Lehmann's bounds on four ¹Σ⁺ levels of LiHe₂H⁶⁺ (line, R = 0.8 bohr)

Two electrons move in the continuum around fixed nuclei: Li, H, He(1) and He(2) lie on a line in that order, with spacing R, where R = 0.8. In atomic units Ĥ = h₁ + h₂ + 1/r₁₂, with h = −∇²/2 − 3/r_Li − 1/r_H − 2/r_He(1) − 2/r_He(2). Energies omit the nuclear repulsion, 2/0.8 + 3/0.8 + 4/0.8 + 2/1.6 + 6/1.6 + 6/2.4 = 18.75. The point group is C∞v, of whose rotations about the z axis only multiples of 45° are used to sort the states. In the sector ¹Σ⁺ (totally symmetric), the levels are E₀ ≤ E₁ ≤ …, with each multiplet counted once. Enclose the lowest few together.

Energy bounds are rounded outwards (lower ones and ρ down, upper ones up), and certified gaps are rounded up. Heights above E₀ and their percentages come from the printed bounds.

The states of h below −2.09 are counted by the eigenvalues above 1 of its Birman–Schwinger kernel. Expanding that in 1540 Sturmians, with a bound on the rest, shows that eigenvalue number 18 is at most 0.968, so there are only 17: 7×σ + 4×π + δ. Gaussian orbitals |i⟩ approximate those, and 2×σ + 2×π more allow for correlation. Bounds on their residuals prove h ≥ Σ eᵢ|i⟩⟨i| − 2.09(1 − P), where P projects on all 23. These are the main ones used below, with their radius about the centre of charge, their mean inverse distance from each kind of centre (which shows where they sit) and their e:

orbital | √⟨r²⟩ | ⟨1/r_Li⟩ | ⟨1/r_H⟩ | ⟨1/r_He(1)⟩ | ⟨1/r_He(2)⟩ | e
1σ | 1.03 | 2.36 | 1.53 | 1.02 | 0.60 | −8.123
2σ | 1.04 | 1.17 | 1.05 | 1.92 | 1.37 | −7.330
3σ | 1.25 | 0.93 | 1.23 | 1.17 | 1.59 | −5.249
4σ | 1.6 | 0.78 | 0.85 | 1.21 | 0.84 | −3.552
5σ | 1.9 | 0.84 | 0.90 | 0.61 | 0.55 | −3.328

Without repulsion a configuration has its bare energy, the sum of its e. A state with an electron outside P is only known to lie above −8.123 − 2.09 = −10.213, a ceiling on every bound from these orbitals. Bazley's projection restores part of the repulsion: by Cauchy–Schwarz, 1/r₁₂ is at least the operator that is (Q r₁₂ Q)⁻¹ on a set Q of configurations and 0 elsewhere, so that replacement lowers every level.

Alone in Q, a configuration is lifted by 1/⟨r₁₂⟩, which is less than its true ⟨1/r₁₂⟩, while the others stay at their bare energies. The lowest few are:

sector | configuration | bare | ⟨r₁₂⟩ | bare + 1/⟨r₁₂⟩ | ⟨1/r₁₂⟩
¹Σ⁺ | (1σ)² | −8.123 − 8.123 = −16.246 | 0.9898 | −15.24 | 1.46
¹Σ⁺ | 1σ 2σ | −8.123 − 7.330 = −15.453 | 1.160 | −14.59 | 1.32
¹Σ⁺ | (2σ)² | −7.330 − 7.330 = −14.660 | 1.218 | −13.84 | 1.24
¹Σ⁺ | 1σ 3σ | −8.123 − 5.249 = −13.372 | 1.567 | −12.73 | 1.03
¹Σ⁺ | 2σ 3σ | −7.330 − 5.249 = −12.579 | 1.126 | −11.69 | 1.26
¹Σ⁺ | 1σ 4σ | −8.123 − 3.552 = −11.675 | 1.818 | −11.12 | 0.817
¹Σ⁺ | 1σ 5σ | −8.123 − 3.328 = −11.451 | 1.714 | −10.87 | 0.835

That projection supplies a ρ ≤ Eₙ. Take the lowest n Ritz functions ψ of K correlated Gaussians, with upper bounds λ and residuals r = (Ĥ − λ)ψ. If their matrix of (Ĥ − x)(Ĥ − ρ) has k negative eigenvalues, then at least k levels lie between x and ρ, so Eₙ₋ₖ > x. That is Lehmann's bound. Even with half its kinetic energy, h is certified to stay above −14.4. So with T the electrons' kinetic energy and any s > 0, Ĥ + c ≥ (T + s)/2 for c = 28.8 + s/2. Dividing the product by Ĥ + c gives a weighted bound, in which (ρ + c)μ takes the place of ‖r‖² when x is near λ, for a certified μ ≥ 2⟨r|(T + s)⁻¹|r⟩. For comparison, "one by one" estimates the gap from applying that to single functions from the top down, each taking as its ρ the better of the result for the level above and Bazley's bound on it.

¹Σ⁺ has 9·10/2 (σ⊗σ) + 6·7/2 (π⊗π) + 1·2/2 (δ⊗δ) = 67 configurations. With Q made from the lowest orbitals:

orbitals | size of Q | E₀ ≥ | E₁ ≥ | E₂ ≥ | E₃ ≥ | E₄ ≥
1 | 1 | −15.453 | −15.236 | −14.660 | −13.372 | −12.579
2 | 3 | −15.231 | −14.396 | −13.683 | −13.372 | −12.579
3 | 6 | −15.217 | −14.345 | −13.649 | −12.608 | −11.675
5 | 7 | −15.212 | −14.345 | −13.645 | −12.607 | −11.675
7 | 16 | −15.197 | −14.321 | −13.595 | −12.560 | −11.617
12 | 25 | −15.193 | −14.300 | −13.588 | −12.538 | −11.604
17 | 39 | −15.190 | −14.296 | −13.582 | −12.527 | −11.575
20 | 52 | −15.174 | −14.266 | −13.567 | −12.522 | −11.574
23 | 67 | −15.165 | −14.253 | −13.545 | −12.508 | −11.563

Take n = 4, ρ = −11.563, s = 5 and c = 31.3. In brackets is each Ritz value's gap to its weighted lower bound, with both rounded outwards:

K | λ₀ | λ₁ | λ₂ | λ₃ | seconds
8 | −14.765 (10.498) | −13.773 (6.010) | −12.934 (5.156) | −11.887 (5.156) | 0.3
16 | −15.003 (3.411) | −13.980 (2.224) | −13.287 (2.592) | −12.201 (3.221) | 0.6
32 | −15.091 (0.362) | −14.062 (0.522) | −13.379 (1.051) | −12.349 (1.981) | 1.5
64 | −15.114 (0.069) | −14.086 (0.118) | −13.419 (0.209) | −12.386 (0.562) | 3.3
128 | −15.118 (0.012) | −14.091 (0.019) | −13.426 (0.034) | −12.396 (0.086) | 13
256 | −15.1190 (0.0014) | −14.0923 (0.0022) | −13.4278 (0.0037) | −12.398 (0.011) | 50

At K = 256, the certified gaps compare with the estimates from the matrix's diagonal alone:

level | ‖r‖²/(ρ − λ) | unweighted gap | μ(ρ + c)/(ρ − λ) | weighted gap | one by one
E₀ | 1.48/3.5560 ≈ 0.42 | 0.45 | 0.000223·19.737/3.5560 ≈ 0.0012 | 0.0014 | 0.0038
E₁ | 1.86/2.5293 ≈ 0.74 | 0.86 | 0.000273·19.737/2.5293 ≈ 0.0021 | 0.0022 | 0.0074
E₂ | 1.16/1.8648 ≈ 0.62 | 0.94 | 0.000334·19.737/1.8648 ≈ 0.0035 | 0.0037 | 0.0062
E₃ | 1.72/0.835 ≈ 2.1 | 1.7 | 0.000452·19.737/0.835 ≈ 0.011 | 0.011 | 0.011

level | leading configurations (uncertified) | best enclosure | height above E₀
E₀ | (1σ)² 75%, 1σ 2σ 18% | [−15.1204, −15.1190] | —
E₁ | 1σ 2σ 72%, (1σ)² 20% | [−14.0945, −14.0923] | [1.0245, 1.0281] (±0.18%)
E₂ | (2σ)² 90% | [−13.4315, −13.4278] | [1.6875, 1.6926] (±0.15%)
E₃ | 1σ 3σ 87% | [−12.409, −12.398] | [2.7100, 2.7224] (±0.23%)